9 repelling beads joined by 12 springs

Classical beads a to i move in three dimensions. Each of the springs ab, bc, bf, bh, cd, ce, ci, de, ef, ei, fg, fh has the energy r²/2, and each of the 36 pairs of beads adds 1/r³, r being their distance. Springs can cross. Enclose the lowest energy E₀.

Bounds are rounded outwards (lower ones down, upper ones up), the best c down, and energies in other dimensions up. Unless stated otherwise, gaps come from the printed bounds.

For any w > 0, 1/r³ ≥ m(w) − wr²/2 with m = (5/2)(w/3)^(3/5), and equality at w = 3/r⁵. Giving each pair a weight w leaves Σ m(w) plus a quadratic form in the positions, with the matrix Ω = L − L(w), where L is the springs' graph Laplacian and L(w) that of the weights. So Ω ⪰ 0 proves E₀ ≥ Σ m(w).

Equal weights. The degrees are 1, 4, 4, 2, 4, 4, 1, 2, 2, and det(λ − L) = λ(λ − 2)(λ³ − 11λ² + 33λ − 19)(λ⁴ − 11λ³ + 39λ² − 49λ + 18). Its lowest nonzero root, 0.6314, must cover the eigenvalue 9w of L(w), so w = 0.07015 (rounded down) and E₀ ≥ 9.45.

Paths. There are 12, 15, 9 pairs at graph distances D = 1, 2, 3. Try w = c/D⁵. By Cauchy–Schwarz a pair's r² is at most D times the sum of r² along a shortest path, so it loads each spring there by c/D⁴, shared equally among such paths. The loads, divided by c, are
bc ef: 1 + 5/16 + 4/81 = 1.3619
ab fg: 1 + 3/16 + 4/81 = 1.2369
bf: 1 + 3/16 + 2/81 = 1.2122
bh fh: 1 + 2/16 + 1/81 = 1.1373
cd ci de ei: 1 + (3/2)/16 + (3/2)/81 = 1.1123
ce: 1 + 1/16 + 1/81 = 1.0748
Loads up to 1 keep Ω ⪰ 0, so c ≈ 0.7343. The unrounded c gives m ≈ 1.0744, 0.1343, 0.0398 and E₀ ≥ 15.26. Testing Ω directly allows c = 0.825, for 16.37.

Free weights. E is convex in the Gram matrix of the beads, so its minimum in 8 dimensions is easy to find, and its unrounded distances give the best w, here rounded down.
pairs | D | r | w | m | r in 3D
ab fg | 1 | 1.326 | 0.731 | 1.0716 | 1.33
bc ef | 1 | 1.393 | 0.571 | 0.9240 | 1.39
bf | 1 | 1.354 | 0.659 | 1.0069 | 1.36
bh fh | 1 | 1.287 | 0.849 | 1.1722 | 1.29
cd ci de ei | 1 | 1.298 | 0.815 | 1.1438 | 1.30
ce | 1 | 1.235 | 1.04 | 1.3240 | 1.23
ac eg | 2 | 2.293 | 0.0472 | 0.2070 | 2.28
af bg | 2 | 2.592 | 0.0256 | 0.1434 | 2.60
ah gh | 2 | 2.150 | 0.0652 | 0.2513 | 2.14
bd bi df fi | 2 | 2.347 | 0.042 | 0.1930 | 2.35
be cf | 2 | 1.901 | 0.12 | 0.3624 | 1.90
ch eh | 2 | 2.439 | 0.0347 | 0.1721 | 2.46
di | 2 | 1.875 | 0.129 | 0.3785 | 1.87
ad ai dg gi | 3 | 3.304 | 0.00761 | 0.0693 | 3.19–3.41
ae cg | 3 | 3.127 | 0.01 | 0.0816 | 3.13
ag | 3 | 3.662 | 0.00455 | 0.0509 | 3.70
dh hi | 3 | 3.134 | 0.00992 | 0.0812 | 2.98–3.33
Ω has the diagonal 0.101, 0.96, 0.547, 0.132, 0.547, 0.96, 0.101, 0.082, 0.132, and exact elimination finds only the positive pivots 0.101, 0.246, 0.150, 0.03, 0.03, 0.08, 0.0009, 0.0009. So E₀ ≥ 17.318. Weights of 14 digits (<0.01 s) give 17.3362, and with the best of 150 descents in 3D,
17.3362 ≤ E₀ ≤ 17.3390.

Relative to the upper bound, the gap is 45% with equal weights, 12% with paths, 5.6% with the best c and 0.016% with free weights. The relaxed optimum spans 4 dimensions (numerically), with Σx² = 10.8, 8.38, 1.76, 0.764 along its principal axes. The trial has Σx² = 10.8, 8.54, 2.39. Of the gap, from unrounded values, 1.5% is the quadratic form Ω, and the tangents lose 98.5%, led by the rows of dh (56.6%), ad (34.0%) and ah (2.7%). The best energies found in 1D (31.5944) and in 2D (18.2117) obey the same bound.